Ising model on the bcc lattice, with J₁, J₂, J₃, J₄, J₆ and h

The infinite bcc lattice consists of the integer points (x, y, z) with all three coordinates even or all odd, with metric R² = x² + y² + z². Each site has a spin σ = ±1, and H = Σ J σᵢσⱼ − Σ h σᵢ, counting each pair once, with couplings labelled by symmetry class.

class | R² | example | pairs per site
1 | 3 | (0,0,0) to (1,1,1) | 4
2 | 4 | (0,0,0) to (2,0,0) | 3
3 | 8 | (0,0,0) to (2,2,0) | 6
4 | 11 | (0,0,0) to (3,1,1) | 12
6 | 16 | (0,0,0) to (4,0,0) | 3

Bound the ground-state energy per site, E₀, for (J₁, J₂, J₃, J₄, J₆, h) = (3, 2, −1, 1, −1, 38), (20, 18, −3, −2, 3, 174), (10, 2, −1, −2, 1, 6), (4, 1, 2, 1, −1, 41) and (5, 3, 1, 2, 1, 56).

With spatial averages M = ⟨σ⟩ and C = ⟨σᵢσⱼ⟩, the energy per site is E = 4J₁C₁ + 3J₂C₂ + 6J₃C₃ + 12J₄C₄ + 3J₆C₆ − hM. An inequality that holds in every state of a small cluster can be averaged over all the cluster's symmetry images. That makes it a linear constraint on these moments in any configuration, periodic or not. Below, a, b, c, … are the values on a cluster's sites, in order, and brackets give the classes of their pairs. Each step adds a constraint that the last optimum violates, and minimizes E again. The steps were picked from a wider search, with the final certificate known.

For (3, 2, −1, 1, −1, 38), E = −38M + 12C₁ + 6C₂ − 6C₃ + 12C₄ − 3C₆. Term by term, E ≥ −77 at the moments (M, C₁, C₂, C₃, C₄, C₆) = (1, −1, −1, 1, −1, 1).
On the pair a (0,0,0), b (3,1,1) [in class 4], L₁ = ⟨(1−a)(1−b)⟩ = 1 − 2M + C₄ ≥ 0. It was −2 at the last optimum; now linear programming gives E ≥ −53 at (1, −1, −1, 1, 1, 1).
On (0,0,0), (1,1,1) [in class 1], L₂ = ⟨(1−a)(1−b)⟩ = 1 − 2M + C₁ ≥ 0. It was −2; now E ≥ −39 at (0, −1, −1, 1, −1, 1).
On the triangle a (0,0,0), b (2,0,0), c (1,1,1) [ac, bc in class 1; ab in 2], ⟨(a+b+c)²⟩ = 3 + 4C₁ + 2C₂ ≥ 1, as the sum is odd, so L₃ = 1 + 2C₁ + C₂ ≥ 0. It was −2; now E ≥ −34 at (1/2, 0, −1, 1, 0, 1).
On (0,0,0), (2,0,0) [in class 2], L₄ = ⟨(1−a)(1−b)⟩ = 1 − 2M + C₂ ≥ 0. It was −1; now E ≥ −95/3 at (1/3, −1/3, −1/3, 1, −1/3, 1).
On the tetrahedron a (3,1,−1), b (0,0,0), c (0,2,0), d (3,1,1) [ad, bc in 2; ab, ac, bd, cd in 4], ⟨(a+b+c+d−1)²⟩ = 5 − 8M + 4C₂ + 8C₄ ≥ 1, so L₅ = 1 − 2M + C₂ + 2C₄ ≥ 0. It was −2/3; now E ≥ −28 at (1/2, 0, 0, 1, 0, 1).
The certificate is E + 28 = L₁ + 12L₂ + (1/2)L₄ + (11/2)L₅ + 6(1 − C₃) + 3(1 − C₆), in which no term is negative. From above, a search of periodic cells suggests σ = −1 only where x + y + z ≡ 0 mod 4 (4-site cell, D0₃ order). Per cell 8 of 16, 6 of 12, 0 of 24, 24 of 48 and 0 of 12 pairs are antiparallel, which matches the optimum, so E₀ = −28.
Relative to the ordering energy (a uniformly random configuration’s energy minus this one’s), 28, the gap went 175%, 89%, 39%, 21%, 13%, 0, and dropping one constraint reopens it to 3.6% (L₁), 46% (L₂), 3.6% (L₄) or 13% (L₅). For general couplings the multipliers are (h − 8J₁ − 6J₂)/2 on L₁, 4J₁ on L₂, (6J₂ + h − 8J₁ − 24J₄)/4 on L₄, (8J₁ + 6J₂ + 24J₄ − h)/4 on L₅, −6J₃ on (1 − C₃) and −3J₆ on (1 − C₆). Varying h alone, the proof holds for 36 ≤ h ≤ 60. Below 36 the structure is beaten by σ = −1 only where x ≡ 0 mod 2 (2-site cell, B2 order), with moments (0, −1, 1, 1, −1, 1). Above 60 it is beaten by σ = +1 everywhere, with moments (1, 1, 1, 1, 1, 1).

For (20, 18, −3, −2, 3, 174), E = −174M + 80C₁ + 54C₂ − 18C₃ − 24C₄ + 9C₆. With L₁ to L₅, E ≥ −461/3 at (1/3, −1/3, −1/3, 1, 1, −1).
On (0,0,0), (4,0,0) [in class 6], L₆ = ⟨(1−a)(1−b)⟩ = 1 − 2M + C₆ ≥ 0. It was −2/3; now E ≥ −443/3 at (1/3, −1/3, −1/3, 1, 1, −1/3).
On (0,0,0), (0,2,0), (3,1,1) [ab in 2; ac, bc in 4], (a+b−c)² ≥ 1 gives L₇ = 1 + C₂ − 2C₄ ≥ 0. It was −4/3; now E ≥ −395/3 at (1/3, −1/3, −1/3, 1, 1/3, −1/3).
On (−2,0,0), (2,0,0), (0,2,0) [ac, bc in 3; ab in 6], (a+b−c)² ≥ 1 gives L₈ = 1 − 2C₃ + C₆ ≥ 0. It was −4/3; now E ≥ −359/3 at (1/3, −1/3, −1/3, 1, 1/3, 1).
On (−2,0,0), (0,2,0), (1,1,1) [bc in 1; ab in 3; ac in 4], (b+c−a)² ≥ 1 gives L₉ = 1 + C₁ − C₃ − C₄ ≥ 0. It was −2/3, but (1/3, −1/3, −1/3, 1/3, 1/3, −1/3) still reaches −359/3.
On the tetrahedron a (1,1,−1), b (0,0,0), c (0,2,0), d (3,1,1) [ab, ac in 1; bc in 2; ad in 3; bd, cd in 4], ⟨(a+b+c−d−1)²⟩ = 5 − 4M + 4C₁ + 2C₂ − 2C₃ − 4C₄ ≥ 1, so L₁₀ = 2 − 2M + 2C₁ + C₂ − C₃ − 2C₄ ≥ 0. It was −2/3; now E ≥ −335/3 at (1/3, −1/3, −1/3, 1/3, 0, −1/3).
On the octahedron a (1,1,−1), b (0,0,0), c (2,0,0), d (0,2,0), e (2,2,0), f (1,1,1) [ab, ac, ad, ae, bf, cf, df, ef in 1; af, bc, bd, ce, de in 2; be, cd in 3], ⟨(a+b+c+d+e+f−3)²⟩ = 15 − 36M + 16C₁ + 10C₂ + 4C₃ ≥ 1, so L₁₁ = 7 − 18M + 8C₁ + 5C₂ + 2C₃ ≥ 0. It was −8/3; now E ≥ −481/5 at (3/5, 1/5, 1/5, 3/5, 2/5, 1/5).
The certificate is E + 481/5 = (48/5)L₂ + 13L₄ + (1/5)L₆ + (44/5)L₈ + 12L₁₀ + (29/5)L₁₁. Take σ = −1 only where x + y + z ≡ 0 mod 5 (5-site cell). Per cell 8 of 20, 6 of 15, 6 of 30, 18 of 60 and 6 of 15 pairs are antiparallel, which matches the optimum, so E₀ = −481/5.
Relative to the ordering energy, 481/5, the gap went 60%, 53%, 37%, 24%, 24%, 16%, 0, and dropping one constraint reopens it to 1.4% (L₂), 6.1% (L₄), 0.14% (L₆), 9.1% (L₈), 5.0% (L₁₀) or 16% (L₁₁). As C₆ = 1/5 − (8/5)L₂ − L₄ + (4/5)L₆ + (1/5)L₈ + (1/5)L₁₁, any configuration within ε of E₀ has 1/5 − (1/6)ε ≤ C₆ ≤ 1/5 + 4ε.

For (10, 2, −1, −2, 1, 6), E = −6M + 40C₁ + 6C₂ − 6C₃ − 24C₄ + 3C₆. With L₁ to L₁₁, E ≥ −55 at (0, −1, 1, −1, 1, −1).
On a (1,1,−1), b (−2,0,0), c (0,0,0), d (0,2,0), e (1,1,1) [ac, ad, ce, de in 1; ae, bc, cd in 2; bd in 3; ab, be in 4], ⟨(a−b+c+d+e)²⟩ = 5 + 8C₁ + 2C₂ − 2C₃ − 4C₄ ≥ 1, so L₁₂ = 2 + 4C₁ + C₂ − C₃ − 2C₄ ≥ 0. It was −2; now E ≥ −35 at (1/4, −1/2, 1, −1, 1, −1/2).
On (−2,0,0), (0,0,0), (2,0,0) [ab, bc in 2; ac in 6], (a−b+c)² ≥ 1 gives L₁₃ = 1 − 2C₂ + C₆ ≥ 0. It was −3/2; now E ≥ −61/2 at (1/4, −1/2, 7/10, −1, 17/20, 2/5).
On a (0,0,0), b (1,1,1), c (3,1,1), d (1,3,1), e (0,0,2) [ab, be in 1; ae, bc, bd in 2; cd in 3; ac, ad, ce, de in 4], ⟨(a+b−c−d+e)²⟩ = 5 + 4C₁ − 2C₂ + 2C₃ − 8C₄ ≥ 1, so L₁₄ = 2 + 2C₁ − C₂ + C₃ − 4C₄ ≥ 0. It was −41/10; now E ≥ −1289/51 at (7/51, −29/51, 7/51, −1/3, 5/51, −37/51).
On the sites of L₁₁, ⟨(a+b+c+d+e+f−1)²⟩ = 7 − 12M + 16C₁ + 10C₂ + 4C₃ ≥ 1, so L₁₅ = 3 − 6M + 8C₁ + 5C₂ + 2C₃ ≥ 0. It was −40/17; now E ≥ −1841/75 at (23/75, −29/75, 23/75, 1/5, 7/25, −29/75).
On a (1,1,−1), b (0,0,0), c (2,0,0), d (0,2,0), e (2,2,0), f (1,1,1), g (1,1,3) [ab, ac, ad, ae, bf, cf, df, ef in 1; af, bc, bd, ce, de, fg in 2; be, cd in 3; bg, cg, dg, eg in 4; ag in 6], ⟨(a+b+c+d+e+2f−g−1)²⟩ = 11 − 12M + 24C₁ + 8C₂ + 4C₃ − 8C₄ − 2C₆ ≥ 1, so L₁₆ = 5 − 6M + 12C₁ + 4C₂ + 2C₃ − 4C₄ − C₆ ≥ 0. It was −44/75; now E ≥ −661/27 at (1/9, −10/27, 1/9, 1/27, 8/27, −7/9).
The certificate is E + 661/27 = 2L₆ + (226/27)L₁₂ + (10/9)L₁₃ + (46/27)L₁₄ + (2/9)L₁₅ + (1/9)L₁₆. Take σ = −1 only where x + y + z ≡ 0, 2 mod 5 (5-site cell). Per cell 14 of 20, 6 of 15, 12 of 30, 24 of 60 and 12 of 15 pairs are antiparallel, and the moments are (1/5, −2/5, 1/5, 1/5, 1/5, −3/5), so −661/27 ≤ E₀ ≤ −119/5. The gap, (46/27)·(2/5) = 92/135, comes from L₁₄ = 2/5. The search did not close it.
Relative to the ordering energy, 119/5, the gap went 131%, 47%, 28%, 6.2%, 3.1%, 2.9%, and dropping one constraint widens it to 4.1% (L₆), 24% (L₁₂), 12% (L₁₃), 9.6% (L₁₄), 3.2% (L₁₅) or 3.1% (L₁₆). The simpler choice of σ = −1 only where 3x − z ≡ 0, 2 mod 8 (4-site cell) has moments (0, −1/2, 1/3, 0, 1/6, −1/3), so the certificate's nonzero terms are L₆ = 2/3 and L₁₅ = 2/3, and it lies 2·(2/3) + (2/9)·(2/3) = 40/27 above the lower bound.

For (4, 1, 2, 1, −1, 41), E = −41M + 16C₁ + 3C₂ + 12C₃ + 12C₄ − 3C₆. With L₁ to L₁₆, E ≥ −37 at (1/5, −3/5, 1, −1, −3/5, 1).
On (2,0,0), (0,2,0), (0,0,2) [all pairs in class 3], (a+b+c)² ≥ 1 gives L₁₇ = 1 + 3C₃ ≥ 0. It was −2; now E ≥ −31 at (1/15, −13/15, 1, −1/3, −13/15, 1).
On (0,0,0), (2,2,0), (1,1,1) [ac, bc in 1; ab in 3], (a+b+c)² ≥ 1 gives L₁₈ = 1 + 2C₁ + C₃ ≥ 0. It was −16/15; now E ≥ −143/5 at (1/3, −1/3, 7/15, −1/3, −1/3, 1).
On a (1,1,−1), b (0,0,0), c (2,2,0), d (1,−1,1), e (−1,1,1), f (2,0,2), g (0,2,2) [ab, ac, bd, be, df, eg in 1; ad, ae, bc, bf, bg, cf, cg, de, fg in 3; af, ag, cd, ce, dg, ef in 4], ⟨(a+b+c+d+e+f+g−2)²⟩ = 11 − 28M + 12C₁ + 18C₃ + 12C₄ ≥ 1, so L₁₉ = 5 − 14M + 6C₁ + 9C₃ + 6C₄ ≥ 0. It was −20/3; now E ≥ −1303/64 at (25/64, −7/32, 7/32, 11/32, −7/32, 1).
On a (−1,1,−1), b (1,1,−1), c (0,0,0), d (2,0,0), e (0,2,0), f (2,2,0), g (−1,1,1), k (1,1,1) [ac, ae, bc, bd, be, bf, cg, ck, dk, eg, ek, fk in 1; ab, ag, bk, cd, ce, df, ef, gk in 2; ak, bg, cf, de in 3; ad, af, dg, fg in 4], ⟨(a+b+c+d+e+f+g+k−3)²⟩ = 17 − 48M + 24C₁ + 16C₂ + 8C₃ + 8C₄ ≥ 1, so L₂₀ = 2 − 6M + 3C₁ + 2C₂ + C₃ + C₄ ≥ 0. It was −7/16; now E ≥ −79/4 at (1/4, −1/2, 1/2, 1/2, −1/2, 1).
The certificate is E + 79/4 = (87/28)L₁ + (19/4)L₂ + (3/14)L₅ + (33/28)L₁₉ + (39/28)L₂₀ + 3(1 − C₆). Take σ = −1 only at (0,0,0), (2,0,0), (0,2,0), with periods (2,2,2), (2,−2,2), (−2,2,2) (8-site cell). Per cell 24 of 32, 6 of 24, 12 of 48, 72 of 96 and 0 of 24 pairs are antiparallel, which matches the optimum, so E₀ = −79/4.
Relative to the ordering energy, 79/4, the gap went 87%, 57%, 45%, 3.1%, 0, and dropping one constraint reopens it to 6.3% (L₁), 10% (L₂), 0.24% (L₅), 39% (L₁₉) or 3.1% (L₂₀). As C₂ = 1/2 + (5/14)L₁ − (3/2)L₂ − (2/7)L₅ − (1/14)L₁₉ + (9/14)L₂₀, any configuration within ε of E₀ has 1/2 − (4/3)ε ≤ C₂ ≤ 1/2 + (6/13)ε.

For (5, 3, 1, 2, 1, 56), E = −56M + 20C₁ + 9C₂ + 6C₃ + 24C₄ + 3C₆. With L₁ to L₂₀, E ≥ −1758/61 at (7/61, −47/61, 33/61, 35/61, −40/61, 9/61).
On the tetrahedron a (0,0,0), b (4,0,0), c (1,−1,1), d (1,1,1) [ac, ad in 1; cd in 2; bc, bd in 4; ab in 6], ⟨(a+b+c+d−1)²⟩ = 5 − 8M + 4C₁ + 2C₂ + 4C₄ + 2C₆ ≥ 1, so L₂₁ = 2 − 4M + 2C₁ + C₂ + 2C₄ + C₆ ≥ 0. It was −38/61; now E ≥ −354/13 at (1/13, −11/13, 11/13, 9/13, −11/13, 11/13).
On the tetrahedron a (−1,1,−1), b (0,0,0), c (2,2,0), d (1,1,1) [ab, bd, cd in 1; ad, bc in 3; ac in 4], ⟨(a+b+c+d−1)²⟩ = 5 − 8M + 6C₁ + 4C₃ + 2C₄ ≥ 1, so L₂₂ = 2 − 4M + 3C₁ + 2C₃ + C₄ ≥ 0. It was −4/13; now E ≥ −27 at (1/4, −1/2, 1/2, 1/2, −1/2, 1/2).
On a cluster of 9 sites, optimized weights (not listed), checked on all 2⁹ states, give L₂₃ = 36 − 82M + 40C₁ + 21C₂ + 12C₃ + 30C₄ + 3C₆ ≥ 0. It was −3/2; now E ≥ −186/7 at (1/7, −5/7, 5/7, 5/7, −5/7, 5/7).
The certificate is E + 186/7 = (57/7)L₁ + (3/7)L₂ + (6/7)L₅ + (15/7)L₂₁ + (9/7)L₂₂ + (2/7)L₂₃. Take σ = −1 only where 4x + y + 2z ≡ 0, 2, 4, 6, 8, 10 mod 14 (14-site cell). Per cell 48 of 56, 6 of 42, 12 of 84, 144 of 168 and 6 of 42 pairs are antiparallel, which matches the optimum, so E₀ = −186/7.
Relative to the ordering energy, 186/7, the gap went 8.5%, 2.5%, 1.6%, 0, and dropping one constraint reopens it to 2.6% (L₁), 0.092% (L₂), 0.69% (L₅), 1.6% (L₂₁), 1.3% (L₂₂) or 1.6% (L₂₃). The simpler choice of σ = −1 only where x ≡ 0 mod 2 (2-site cell, B2 order) has moments (0, −1, 1, 1, −1, 1), so the certificate's nonzero term is L₂₃ = 2, and it lies (2/7)·2 = 4/7 above the lower bound.

The searches whose results were kept took 2 s.